Glauber dynamics of the Ising antiferromagnet on the rectangular lattice

Every site of the rectangular lattice (each site has 2 horizontal bonds and 2 vertical bonds) has a spin + or −. A configuration's weight has a factor 2/3 per horizontal bond with equal spins and 2/5 per vertical bond with equal spins. At rate 1 each site is redrawn given the rest. Bound the generator's least nonzero decay rate Δ, for all large periodic systems whose sides are multiples of 6 cells.

All bounds and ranges are rounded outwards (lower limits down, upper ones up).

Dobrushin's bound. A one-site difference between two coupled copies heals at rate 1. It spreads to a neighbour no faster than its influence, the total variation by which it changes that neighbour's law. So Δ ≥ 1 − Σ influence. Throughout, outside neighbours are treated as independent, even if shared or adjacent, which only adds cases. A site's law, as one neighbour (the partner) changes, with one row for each value of its odds:
other neighbours | odds +:− without the partner | P(+) if the partner is +, − | influence
horizontal bond:
horizontal +, vertical ++ | 8:75 | 16/241, 4/29 | 500/6989
horizontal +, vertical +− | 2:3 | 4/13, 1/2 | 5/26
horizontal +, vertical −− | 25:6 | 25/34, 25/29 | 125/986
horizontal −, vertical ++ | 6:25 | 4/29, 9/34 | 125/986
horizontal −, vertical +− | 3:2 | 1/2, 9/13 | 5/26
horizontal −, vertical −− | 75:8 | 25/29, 225/241 | 500/6989
vertical bond:
horizontal ++, vertical + | 8:45 | 16/241, 4/13 | 756/3133
horizontal ++, vertical − | 10:9 | 4/13, 25/34 | 189/442
horizontal +−, vertical + | 2:5 | 4/29, 1/2 | 21/58
horizontal +−, vertical − | 5:2 | 1/2, 25/29 | 21/58
horizontal −−, vertical + | 9:10 | 9/34, 9/13 | 189/442
horizontal −−, vertical − | 45:8 | 9/13, 225/241 | 756/3133
Here 1 − (2·5/26 + 2·189/442) is about −0.24, so it fails.

Pairs. Minus the generator is a sum H of projectors hₓ = 1 − (conditional average over site x), which commute unless adjacent, so H² ≥ H + Σ{h,h′} over bonds. Also {h,h′} ≥ −c(h + h′), with c the two sites' maximal correlation given the rest. The largest distinct values:
bond | their odds without each other | joint weights | c²
horizontal | 2:3, 2:3 | [[4,9], [9,9]] | 45²/(13·18·13·18) = 25/676
vertical | 10:9, 10:9 | [[100,225], [225,81]] | 42525²/(325·306·325·306) = 35721/195364
So the largest c on each bond equals the largest influence, and this gains nothing on Dobrushin.

Clusters. A semidefinite program shares the products in H² among the bonds and the connected sets of k sites, so that each set's Σb{h,h′} + Σah is ≥ 0 for every boundary. Then Δ ≥ 1 − Σa, summed over the sets that contain a site.
k | shapes | boundary cases | Δ ≥ (each a constant) | Δ ≥ (each a depends on the neighbours) | unknowns in the latter | seconds
2 | 2 | 42 | fails (≈ −0.24) | fails (≈ −0.065) | 24 | 0.03
3 | 3 | 312 | fails (≈ −0.14) | fails (≈ −0.028) | 113 | 0.5
4 | 9 | 2428 | fails (≈ −0.074) | fails (≈ −0.0043) | 359 | 25

Upper bound. Δ ≤ ⟨H²⟩/⟨H⟩ for any test function. Take Σεₓuₓ, with u = 1, −1 on +, − and ε alternating in sign. With dₓ = hₓuₓ, the ratio is 1 + 2Σ_bonds Re(ε*ε′)⟨dd′⟩/Σ_sites |ε|²⟨d²⟩. Each average lies between its extremes over all boundary conditions of a surrounding patch:
patch | ⟨d²⟩ | ⟨dd′⟩ horizontal | ⟨dd′⟩ vertical | Δ ≤
8 sites (0.02 s) | 0.42 to 0.742 | 0.042 to 0.118 | 0.123 to 0.274 | 0.556
10 sites (0.03 s) | 0.436 to 0.711 | 0.044 to 0.112 | 0.131 to 0.246 | 0.508
14 sites (0.05 s) | 0.474 to 0.679 | 0.052 to 0.101 | 0.143 to 0.225 | 0.426
20 sites (0.8 s) | 0.505 to 0.652 | 0.0587 to 0.0934 | 0.158 to 0.218 | 0.336
Per cell, the last is 1 + (−2·0.0587 − 2·0.158)/(0.652). So Δ ≤ 0.336, and none of these lower bounds is positive.